Eleven spin-polarized fermions on Haldane's sphere at 2l = 31 with dipolar repulsion

N = 11 spin-polarized fermions share the 32 orbitals of one Landau level on a sphere, a finite shell with l = 31/2. That is one flux quantum above the value 2l = 3 N − 3 of Laughlin's ν = 1/3 state. With n_m the number of pairs of angular momentum 2l − m (m odd), and Haldane's pseudopotentials V_m as coefficients,
H = 2.3944 n₁ + 0.3145 n₃ + 0.1448 n₅ + 0.09 n₇ + 0.0643 n₉ + 0.05 n₁₁ + 0.0411 n₁₃ + 0.0351 n₁₅ + 0.0309 n₁₇ + 0.0279 n₁₉ + 0.0257 n₂₁ + 0.0241 n₂₃ + 0.023 n₂₅ + 0.0222 n₂₇ + 0.0217 n₂₉ + 0.0215 n₃₁.
These are the rounded values for 10/r³ in the n = 0 Landau level, with r the chord in magnetic lengths ℓ and radius √(31/2). There is no neutralizing background. Bound the ground-state energy E.

Bounds are rounded outwards (lower ones down, upper ones up), and the certificate's constant down. Gaps come from the printed numbers.

The 16 numbers n_m ≥ 0 sum to 55. Spread evenly over the pair states they give 20.72, the mean energy of all 1.3×10⁸ states. The occupations 10000011110000000000111110000001 of the L_z orbitals give E ≤ 11.39. An unrestricted determinant (0.3 s) gives E ≤ 9.48. Gaps to the best upper bound are given as shares of the 11.24 gained below that mean.

Minimizing ⟨H⟩ over mean n_m, under conditions that every state obeys, bounds E from below. The rank-k density multipole has the square G_k = 11 + 2 Σ R_k(m) n_m ≥ 0, where the 6j symbol in R_k(m) = 32(−1)^m{31/2 31/2 31−m; 31/2 31/2 k} makes it a polynomial in x = (31 − m)(32 − m)/511.5 − 1: R₁ = x, R₂ = (1023 x² + 2 x − 341)/680.
With G₁ alone, the minimum 3.11 has n₉ ≈ 25.81 and n₁₁ ≈ 29.19, where R₁ ≈ −0.011, −0.179 and G₁ = 0. Dually, with rounded multipliers, every V_m ≥ 0.0652 + 0.0851 R₁, and Σ R_k n_m ≥ −5.5, so E ≥ 55·0.0652 − 5.5·0.0851 ≥ 3.11.
With G₁ and G₂ alone, the minimum 4.17 has n₅ ≈ 2.28, n₇ ≈ 39.53 and n₃₁ ≈ 13.19, where R₂ ≈ −0.292, −0.456, 1.000 and G₁ = G₂ = 0. Dually, again with rounded multipliers, every V_m ≥ 0.1051 + 0.1885 R₁ + 0.1048 R₂, so E ≥ 55·0.1051 − 5.5·0.2933 ≥ 4.16.
With G₁, …, G₃ alone, the minimum 4.99 has n₅ ≈ 28.92, n₇ ≈ 0.704, n₁₇ ≈ 11.82 and n₁₉ ≈ 13.56, where R₃ ≈ −0.435, −0.253, 0.376, 0.207 and G₁ = G₂ = G₃ = 0.
With G₁, …, G₄ alone, the minimum 5.33 has n₃ ≈ 3.21, n₅ ≈ 23.66, n₁₅ ≈ 17.55, n₁₇ ≈ 6.33 and n₃₁ ≈ 4.25, where R₄ ≈ −0.413, −0.076, −0.233, −0.400, 1.000 and G₁ = G₂ = G₃ = G₄ = 0.
Each row gives the bound, and the multipole that its minimum violates most, both from unrounded n_m.
conditions | E ≥ | gap | worst multipole | time
G_k, k ≤ 1 | 3.11 | 57% | G₂ = −41 | <1 ms
G_k, k ≤ 2 | 4.17 | 47% | G₇ = −39 | 2 ms
G_k, k ≤ 3 | 4.99 | 40% | G₄ = −14 | 2 ms
G_k, k ≤ 4 | 5.33 | 37% | G₁₇ = −14 | 2 ms
G_k, k ≤ 5 | 5.33 | 37% | G₁₇ = −14 | 3 ms
G_k, k ≤ 6 | 5.33 | 37% | G₁₇ = −14 | 3 ms
G_k, k ≤ 8 | 5.34 | 37% | G₁₇ = −16 | 5 ms
G_k, k ≤ 10 | 5.34 | 37% | G₁₇ = −16 | 6 ms
G_k, k ≤ 12 | 5.34 | 37% | G₁₇ = −16 | 8 ms
G_k, k ≤ 16 | 5.35 | 37% | G₁₇ = −4.2 | 10 ms
G_k, k ≤ 20 | 5.38 | 36% | all ≥ 0 | 20 ms

A rounded certificate for the full linear program subtracts
0.168 G₁ + 0.139 G₂ + 0.072 G₃ + 0.019 G₄ + 0.001 G₁₄ + 0.007 G₁₅ + 0.014 G₁₆ + 0.014 G₁₇ + 0.005 G₁₈
from H, leaving the constant −4.8290 and pair energies ≥ 0.1848. So E ≥ 55·0.1848 − 4.8290 ≥ 5.33. The best trial state's excess of 4.15 over that sits, by unrounded values, in n₁ (74%), G₂ (7%) and G₃ (6%), with the other 13% in smaller terms. The unrounded certificate, which isn't printed, proves the stronger 5.38.

For cubic O, O†O + OO† has no three-body part, so it constrains the n_m too. Its positivity for O = a†a†a† (T1: 42 blocks up to 5×5, 0.1 s) leaves the bound as it is. Adding O = a†a†a (T2: 46 blocks up to 16×16, 0.3 s) gives 5.82 (gap 33%). In all, 5.82 ≤ E ≤ 9.48, with the lower bound from the run with T2, whose own certificate isn't printed.

The mean n_m for m ≤ 19 at each optimum, and the structure factor from all the unrounded n_m (uncertified):
m | x | spread evenly | linear program | + T1, T2 | best trial
1 | 0.82 | 6.76 | 0 | 0.00 | 1.72
3 | 0.59 | 6.32 | 3.90 | 8.61 | 7.68
5 | 0.37 | 5.88 | 21.45 | 10.23 | 8.99
7 | 0.17 | 5.43 | 1.72 | 5.58 | 5.51
9 | −0.01 | 4.99 | 0 | 3.47 | 3.40
11 | −0.18 | 4.55 | 0 | 3.47 | 3.63
13 | −0.33 | 4.10 | 3.13 | 4.42 | 4.82
15 | −0.47 | 3.66 | 12.73 | 4.37 | 5.28
17 | −0.59 | 3.22 | 4.64 | 4.37 | 4.34
19 | −0.70 | 2.77 | 3.37 | 3.08 | 2.83
G_k/11 for k = 1, …, 12, linear program: 0, 0, 0, 0, 1.29, 3.73, 0.01, 0.24, 0.49, 1.13, 1.26, 2.02.
+ T1, T2: 0.00, 0.02, 0.10, 0.35, 1.36, 1.75, 1.18, 0.99, 0.93, 0.91, 0.87, 0.76.
Best trial: 0.06, 0.18, 0.33, 0.51, 0.95, 1.76, 0.88, 0.88, 0.91, 0.87, 0.81, 0.76.

Adding ⟨H⟩ ≤ 9.48 and extremizing each quantity proves that every ground state has ⟨n₁⟩ ≤ 2.03, 3.11 ≤ ⟨n₃⟩ ≤ 15.28, 2.78 ≤ ⟨G₆⟩ ≤ 33.52 and G₁ ≤ 10.1. As L(L + 1) = 255.75 G₁, its angular momentum is L ≤ 99/2, out of a possible 231/2.